Ground state of a quantum tree with five Dirichlet ends

The wires are AB, AD, BC, BE, DF, EH, FG, AO, BO, DO, EO, FO of length 1. On each, the Hamiltonian is −d²/dx². At an end marked O, ψ = 0. At the vertices A to H, ψ is continuous and its outgoing slopes add up to zero. Bound the lowest level λ₁.

Bounds are rounded outwards (lower ones down, upper ones up), and the tabulated energies are rounded up. Gaps come from the printed bounds.

The total length is 12, and cutting BC, EH or FG would isolate a part from O, so rearrangement onto an interval with one free end gives λ₁ ≥ π²/576 ≥ 0.0171.

The torsion function w solves −w″ = 1. Its vertex values, named after the vertices, obey Σ(own − neighbour's)/ℓ = Σℓ/2, summed over a vertex's wires, of lengths ℓ:

6A − 2B − 2D = 3
−A + 4B − C − E = 2
−2B + 2C = 1
−2A + 6D − 2F = 3
−2B + 6E − 2H = 3
−2D + 6F − 2G = 3
−2F + 2G = 1
−2E + 2H = 1

So (A, B, C, D, E, F, G, H) = (195, 232, 287, 188, 226, 204, 259, 281)/110.

wire | ℓ | w, with x from the first end | maximum | ∫w | ∫w²
AB | 1 | 39/22 + 46x/55 − x²/2 | 2.122 at x = 46/55 | 2.024 | 4.1084
AD | 1 | 39/22 + 24x/55 − x²/2 | 1.868 at x = 24/55 | 1.824 | 3.3296
BC | 1 | 116/55 + x − x²/2 | 2.609 at C | 2.442 | 5.9877
BE | 1 | 116/55 + 49x/110 − x²/2 | 2.208 at x = 49/110 | 2.165 | 4.6895
DF | 1 | 94/55 + 71x/110 − x²/2 | 1.917 at x = 71/110 | 1.865 | 3.4819
EH | 1 | 113/55 + x − x²/2 | 2.555 at H | 2.388 | 5.7242
FG | 1 | 102/55 + x − x²/2 | 2.355 at G | 2.188 | 4.8090
AO | 1 | 39/22 − 14x/11 − x²/2 | 39/22 at A | 32/33 | 1.2036
BO | 1 | 116/55 − 177x/110 − x²/2 | 2.109 at B | 1.138 | 1.6668
DO | 1 | 94/55 − 133x/110 − x²/2 | 1.709 at D | 0.938 | 1.1244
EO | 1 | 113/55 − 171x/110 − x²/2 | 2.055 at E | 1.111 | 1.5866
FO | 1 | 102/55 − 149x/110 − x²/2 | 1.855 at F | 1.011 | 1.3093

For a positive function, the least value of −w″/w is a lower bound (Barta), so λ₁ ≥ 1/max w ≥ 0.3832. As a trial state, w gives λ₁ ≤ ∫w/∫w² ≈ 20.064/39.021, at most 0.5142.

Grounding one more vertex (ψ = 0 there) gives a lowest level of at most λ₂. The new torsion function peaks at 11/5 for A, 57/26 for B, 2.290 for C, 63/26 for D, 39/17 for E, 5/2 for F, 2.556 for G and 2.326 for H. With B grounded it has A = 25/26, C = 1/2, D = 18/13, E = 1, F = 22/13, G = 57/26, H = 3/2 and peaks at G, so Barta gives λ₂ ≥ 0.456.

With more digits, the energy of w is 20.063636/39.021074 ≈ 0.514174, and its variance is 12/39.021074 − 0.514174² ≈ 0.04315. Temple's inequality needs λ₂ above that energy, so 0.456 is of no use with w. Each further step solves −v″ = w and replaces w by v. The table gives its energy and variance, and Temple's bound both with λ₂ ≥ 0.456 and with λ₂ ≥ 0.68, which an exact count of levels proves.

step | upper | variance | lower, with 0.456 | with 0.68 | smaller gap/upper | time so far
1 | 0.5142 | 0.04315 | no bound | 0.2539 | 51% | <1 ms
2 | 0.50575 | 0.00102 | no bound | 0.4998 | 1.2% | 2 ms
3 | 0.5039 | 0.00037 | no bound | 0.5017 | 0.44% | 4 ms
4 | 0.5029813 | 0.00019144 | no bound | 0.5018 | 0.23% | 5 ms

With the bound on λ₂ at 1.35 times the last energy, this converges slowly. On a wire of length ℓ, a solution of energy k² is fixed by its end values, which allows an exact count. The number of levels below k² is Σ⌊kℓ/π⌋ plus the number of negative Gaussian pivots of the vertex matrix with diagonal Σ cot kℓ and off-diagonals −1/sin kℓ.

Here every kℓ is below π, so only the pivots count.

k | pivots, A to H | count
0.7084 | 3.50, 3.99, 0.576, 2.60, 2.20, 2.55, 0.240, 0.00048 | 0
0.7085 | 3.50, 3.99, 0.576, 2.60, 2.19, 2.55, 0.240, −0.00030 | 1

The count alone gives 0.50183 ≤ λ₁ ≤ 0.50198.